Torsional levels of thiophene-2-thiol

Let φ be the S–C–S–H dihedral angle of thiophene-2-thiol (SMILES Sc1cccs1). In cm⁻¹, on 2π-periodic functions,

H = −F d²/dφ² + V, F = 9.69, V = 346 − 89 cos φ + 349 cos 2φ + 33 cos 3φ + 13 cos 4φ + 7 cos 5φ.

V was fitted to MP2/def2-TZVP energies along a relaxed scan (rms error 3 cm⁻¹), and F to the inverse reduced moment of inertia; the rounded numbers define H. Let E₀ < E₁ < … be the levels whose states are even in φ. Bound the ground level E₀ and the spacings above it, and find what they prove about the shape of thiophene-2-thiol. All claims are about this model, not about experiment.

Bounds, including derived ones, the tabulated min U and any figure marked "at least", are rounded outwards (lower ones down, upper ones up). Percentages come from the printed numbers.

Between 0° and 180°, V peaks at 0° (659.0) and 180° (757.0). The well at 83° has V = 0.163 and V″ = 1187.24, so its harmonic quantum is √(2·9.69·1187.24) = 151.686 and its harmonic ground level 76.006.

For any S(φ), Barta's inequality with exp S gives E₀ ≥ min U, where U = V − 9.69(S″ + S′²). A cosine series S makes U a polynomial in cos φ, whose minimum is checked by Sturm's theorem.

S = 1.06 cos φ − 1.85 cos 2φ gives U ≈ 274.23 − 40.72 cos φ + 282.74 cos 2φ − 5.00 cos 3φ + 79.33 cos 4φ + 7.00 cos 5φ, with the minima 68.47 at 72° and 68.45 at 101°.

S = 0.704 cos φ − 1.814 cos 2φ − 0.093 cos 3φ gives a U with the minima 69.20 at 69° and 69.27 at 98°.

S = 1.1129 cos φ − 2.5088 cos 2φ + 0.033 cos 3φ − 0.15 cos 4φ gives a U with the minima 74.01 at 64°, 74.02 at 89° and 74.01 at 117°.

cosines in S | best min U found | distance to the upper bound 75.154135, relative to the zero-point energy 75.0 | time
1 | 0.1 | 100% | 70 ms
2 | 68.4 | 9.0% | 100 ms
3 | 69.2 | 7.9% | 100 ms
4 | 74.0 | 1.5% | 200 ms
6 | 74.91 | 0.33% | 300 ms
8 | 75.080 | 0.099% | 500 ms
12 | 75.142 | 0.016% | 900 ms

Excited levels need another argument. Keep cos mφ for m ≤ M. Within the omitted waves H ≥ 9.69m², and only the first 5 of them couple back, so a finite matrix bounds every level from below. That floor passes E₁ only from m ≈ √(222.6/9.69) = 4.8. The upper ends are Ritz values, and the results after this table use M = 16.

M | E₀ | E₁ | time
4 | [57, 83] | [135, 274] | 6 ms
8 | [75.141, 75.178] | [222.58, 222.77] | 9 ms
12 | [75.154134, 75.154135] | [222.646519, 222.646522] | 10 ms
16 | [75.154134, 75.154135] | [222.646519, 222.646520] | 10 ms

In this table Barta's bound with 4 cosines is passed at M = 8. The lowest harmonic level, 76.006, is too high by at least 0.85.

With E₁ in [222.646519, 222.646520], the spacing E₁ − E₀ is 147.49 to 147.50. The same truncation works in the other sector, where the bounds are subtracted before rounding. Among sin mφ, the lowest level is 0.00040666 to 0.00040667 above E₀. E₀ is about 583.8 below the lowest peak, at 0°.

Gaps and ratios use the printed bounds unless stated. Intermediate decimals and uncertified values are each rounded from full precision.